Lowest level of a quantum-well structure with 100 meV barriers

In this cross-section the outer rectangles reach to infinity. The inner columns are 8, 6 and 3 nm wide, and the inner rows, from the top, 3 and 8 nm high.

  1    2    3    4    5
  6    7   [8]  [9]  10
 11  [12] [13] [14]  15
 16   17   18  [19]  20

Brackets mark the well material, with V = 0 and effective mass m = 0.35. Elsewhere V = 100 meV and m = 0.4. Bound the lowest level E of −∇·c∇ + V in the plane, where c = (38.1/m) meV·nm², and its binding energy below the continuum of the quantum wells. Where is the coarse lower bound's slack?

Bounds, including those on the binding energy, are rounded outwards (lower ones down, upper ones up). Gaps and binding energies come from the printed bounds.

In meV and nm, c = 108.9 in the well and 95.25 outside. Motion along any one column or row costs at least that line's one-dimensional lowest level ε.

line | well widths | ε ≥
column 1, 6, 11, 16 | no well | 100
column 2, 7, 12, 17 | 8 nm | 10.2
column 3, 8, 13, 18 | 11 nm | 6.1
column 4, 9, 14, 19 | unbounded | 0
column 5, 10, 15, 20 | no well | 100
row 1, 2, 3, 4, 5 | no well | 100
row 6, 7, 8, 9, 10 | 9 nm | 8.4
row 11, 12, 13, 14, 15 | 17 nm | 2.9
row 16, 17, 18, 19, 20 | 3 nm | 37.4

The outermost lines put the continuum's edge between 37.4446 and 37.4447. With ε as the potential along the other axis, and the smaller c throughout, the adiabatic bound is E ≥ 9.4 by columns and 8.5 by rows. Hard walls around a 17×8 nm rectangle give E ≤ 108.9×353π²/18496 ≤ 20.6, already a bound state.

Hersch's method gives each shared border its own number p, and adds p∫ψ² over that border to the energy on one side and −p∫ψ² on the other, which changes nothing in total. Each rectangle then separates into intervals with these Robin coefficients at their ends (c∂ψ/∂n + pψ = 0), and E is at least the lowest rectangle's level. The table gives each interval's two coefficients and its ground state, with rounded constants and coordinates measured within the rectangle, and adds up the exact levels, each rounded down.

rectangle | x ends: ground state | y ends: ground state | level ≥
1 | (open, −5.5): exp(0.0577x) | (−92.1, open): exp(−0.967y) | 100 − 0.4 − 89.1 = 10.5
2 | (5.5, −68.4): cosh(0.718x + 0.081) | (−61.9, open): exp(−0.650y) | 100 − 49.2 − 40.3 = 10.5
3 | (68.4, 18.2): sin(0.293x + 0.39) | (−96.4, open): exp(−1.01y) | 100 + 8.1 − 97.6 = 10.5
4 | (−18.2, 66.1): sin(0.152(3−x) + 0.22) | (−93.4, open): exp(−0.981y) | 100 + 2.2 − 91.6 = 10.6
5 | (−66.1, open): exp(−0.694x) | (−64.3, open): exp(−0.675y) | 100 − 45.9 − 43.5 = 10.6
6 | (open, −21): exp(0.220x) | (−89.8, 92.1): sinh(0.943(3−y) + 2.2) | 100 − 4.7 − 84.7 = 10.6
7 | (21, −47.6): cosh(0.500x + 0.47) | (−78.9, 61.9): cosh(0.830(3−y) + 1.1) | 100 − 23.8 − 65.6 = 10.6
8 | (47.6, 21.7): sin(0.274x + 0.56) | (−22.9, 96.4): sin(0.152(3−y) + 0.17) | 8.1 + 2.5 = 10.6
9 | (−21.7, 94.6): sin(0.172(3−x) + 0.20) | (−15.3, 93.4): sin(0.260(3−y) + 0.29) | 3.2 + 7.3 = 10.5
10 | (−94.6, open): exp(−0.993x) | (−14.1, 64.3): sin(0.222(3−y) + 0.32) | 100 − 94.0 + 4.6 = 10.6
11 | (open, −96.5): exp(1.01x) | (56.7, 89.8): sin(0.297(8−y) + 0.30) | 100 − 97.8 + 8.3 = 10.5
12 | (96.5, −9.7): sin(0.0805x + 0.091) | (94.3, 78.9): sin(0.302y + 0.33) | 0.7 + 9.8 = 10.5
13 | (9.7, 17.6): cos(0.190x − 0.44) | (88.6, 22.9): sin(0.248y + 0.30) | 3.9 + 6.6 = 10.5
14 | (−17.6, 94.1): sin(0.234(3−x) + 0.26) | (39.7, 15.3): sin(0.207y + 0.52) | 5.9 + 4.6 = 10.5
15 | (−94.1, open): exp(−0.988x) | (26.2, 14.1): cos(0.198y − 0.95) | 100 − 93.0 + 3.7 = 10.7
16 | (open, −72.8): exp(0.764x) | (open, −56.7): exp(0.595y) | 100 − 55.7 − 33.8 = 10.5
17 | (72.8, 7.3): sin(0.207x + 0.27) | (open, −94.3): exp(0.990y) | 100 + 4.0 − 93.4 = 10.6
18 | (−7.3, −22.3): cosh(0.270x − 0.29) | (open, −88.6): exp(0.930y) | 100 − 7.0 − 82.5 = 10.5
19 | (22.3, 88.4): sin(0.480(3−x) + 0.53) | (open, −39.7): exp(0.365y) | 25.0 − 14.5 = 10.5
20 | (−88.4, open): exp(−0.928x) | (open, −26.2): exp(0.275y) | 100 − 82.1 − 7.3 = 10.6

Hence E ≥ 10.5, set by rectangles 1, 2, 3, 9, 11, 12, 13, 14, 16, 18 and 19. Subdividing tightens this. Each row below uses the optimal p on its grid for the lower bound, and Rayleigh–Ritz with piecewise biquadratic functions for the upper one. Those end in exponential tails.

parts per inner side | per open side | numbers p | lower | upper | gap/binding | time
1 | 1 | 31 | 10.61 | 11.16 | 2.1% | 10 ms
2 | 2 | 142 | 10.71 | 10.87 | 0.60% | 30 ms
4 | 4 | 604 | 10.783 | 10.825 | 0.16% | 60 ms
8 | 8 | 2488 | 10.808 | 10.819 | 0.041% | 0.3 s
16 | 17 | 10676 | 10.8157 | 10.8184 | 0.010% | 2.5 s

It binds by 26.6262 to 26.6290 meV (the table divides by the first), where the adiabatic bound allows 28.1 and the certificate 27.0.

With undivided rectangles, the best p makes all 20 levels equal, and their Lagrange multipliers act as probabilities. On the best trial state the 20 inequalities have a total slack of 10.8184 − 10.61 ≈ 0.21. The shares, uncertified, are:

rectangle | multiplier | trial probability | slack
13 | 52.7% | 53.7% | 31.0%
12 | 26.7% | 26.1% | 20.6%
14 | 8.8% | 9.2% | 5.2%
8 | 7.8% | 7.1% | 10.2%
9 | 1.6% | 1.5% | 1.0%
7 | 0.5% | 0.6% | 20.1%
18 | 0.4% | 0.5% | 6.7%
19 | 0.5% | 0.3% | 3.1%
17 | 0.3% | 0.3% | 1.1%
the other eleven together | 0.7% | 0.7% | 1.0%